The saturation field of the spin-½ Ising–Heisenberg J₁–J₂ chain

Each site n ∈ ℤ has a spin Sₙ of length ½ (ħ = 1), and

H = H₀ − h Sᶻ_total, with H₀ = Σₙ [SᶻₙSᶻₙ₊₁ + 2 Sₙ·Sₙ₊₂].

Bracket h_sat, the least h at which the polarized state is a ground state.

Upper bounds are rounded up, after adding a tiny safety margin.

The polarized state has ⟨H₀⟩ = 1/4 + 2 × 1/4 = 0.75 per site. A magnon (one spin lowered by a step) of momentum k costs h + T(k), with T(k) = −3 + 2 cos 2k.

With u = cos k, h + T = h + 4u² − 5. This is h − 1 at k = 0 and h − 1 at k = π. Over all k, the largest root in h occurs at cos k = 0. Below it a magnon lowers the energy, so h_sat ≥ h₁ = 5, where h + T = 4u².

For each spin let ν = ½ − Sᶻ and β = S⁺. Then, summing the quadratic form over sites, H = const + β†(h + T)β + V, with

V = Σₙ [νₙνₙ₊₁ + 2 νₙνₙ₊₂].

At h = 5, with |A|² = A†A, β†(h + T)β = Σₙ [|S⁺ₙ + S⁺ₙ₊₂|²]. Every part is nonnegative at h₁, so h_sat = h₁ exactly.

For comparison, H is the sum of the translates of

K = (1/2) (Sᶻ₁Sᶻ₂ + Sᶻ₂Sᶻ₃) + 2 S₁·S₃ − h[(1/3) (Sᶻ₁ + Sᶻ₂ + Sᶻ₃)],

whose polarized state lies below all its states with 1, 2 and 3 magnons beyond h ≈ 6.75000, 3.375 and 0.000, so h_sat ≤ 6.75001. Adding to K the best terms that cancel between translates gives 5.00001.

With coupling g on Sₙ·Sₙ₊₂, the cluster S₁…S₅ confirms each h₁ as h_sat to 0.00001:

g | h₁ | reached at
−2 | 1 | k = 0
0.5 | 2 | cos k = 0
1 | 3 | cos k = 0
3 | 7 | cos k = 0
4 | 9 | cos k = 0
6 | 13 | cos k = 0